Ground state of 17 particles with the inverse-cube repulsion 1/r³ in a hard-walled ball

17 identical classical particles are confined to the ball ρ ≤ 1 in 3 dimensions. Each of the 136 pairs adds v = 1/r³, with r the straight-line distance. Enclose the lowest energy E₀ over all configurations.

Bounds are rounded outwards (lower ones down, upper ones up). Gaps come from the printed bounds, and shares of the gap are rounded so that they add up.

The tangent in r² at r = 1.46 gives v ≥ 0.8033 − 0.22612r² (rounded outwards). All points lie in a ball of squared radius 1, so Σ_pairs r² ≤ 289, and E₀ ≥ 43.9.

The best of 600 numerical descents (point group D5h), with its particles grouped by ρ, and with distances and energies from the unrounded positions:
particles | ρ | nearest r | Σv within
17 | 1 | 0.85 to 0.88 | 85.332
The total, verified and rounded up, gives E₀ ≤ 85.34.

Let K(x, x′) = Σ_m K_m(ρ, ρ′) P_m(cos γ), with Legendre polynomials of the angle γ at the centre. If each K_m is a positive semidefinite form in a few functions of ρ, then Σ_ij K, with i = j included, is a sum of squares. Subtracting it and sharing the one-body terms among the pairs gives E₀ ≥ 136 min [v − 2K(x, x′) + W(x) + W(x′)] with W = −K(x, x)/16. With functions adapted to the trial configuration above, a semidefinite program picks K at sampled positions, and the minimum is then bounded rigorously on small cells that cover all positions. Its dual, the relaxed optimum, is a pair distribution that no configuration need have. The table gives its (uncertified) particle count and mean ρ. Gaps are relative to 17a|v′(a)| = 83.0, with a = 0.850 the median nearest distance.
functions for m = 0, 1, … | relaxed optimum | lower bound | gap | seconds
2 1 1 | 17 at 1 | 59.3 | 31% | 4.2
3 2 1 1 1 | 17 at 1 | 80.43 | 5.9% | 4.4
4 3 2 2 1 1 1 | 17 at 1 | 84.29 | 1.3% | 4.3
5 3 3 2 2 1 1 1 1 0 1 | 17 at 1 | 84.29 | 1.3% | 4.6
5 4 3 3 2 2 2 1 1 1 1 1 1 | 17 at 1 | 84.45 | 1.1% | 4.7

A harmonic costs nothing on a thin shell where its own sum vanishes. On the trial's largest row, the unrounded angles give Σ_ij P_m(cos γ) = 0, 0.02, 0, 0.09, 1.85, 3.25, 64.81, 33.82, 0.03, 14.39, 3.8, 5.19 for m = 1 to 12. Of the best kernel's gap of 0.89 (with shares from unrounded values), 66% is the trial's Σ_ij K, led by m = 5 (32%), m = 6 (14%), m = 10 (12%) and m = 4 (4%). Passing from sampled positions to whole cells loses 2%, and the rest is pairs above the minimum.

In all, 84.45 ≤ E₀ ≤ 85.34, a gap of 1.1% against the tangent's 50%.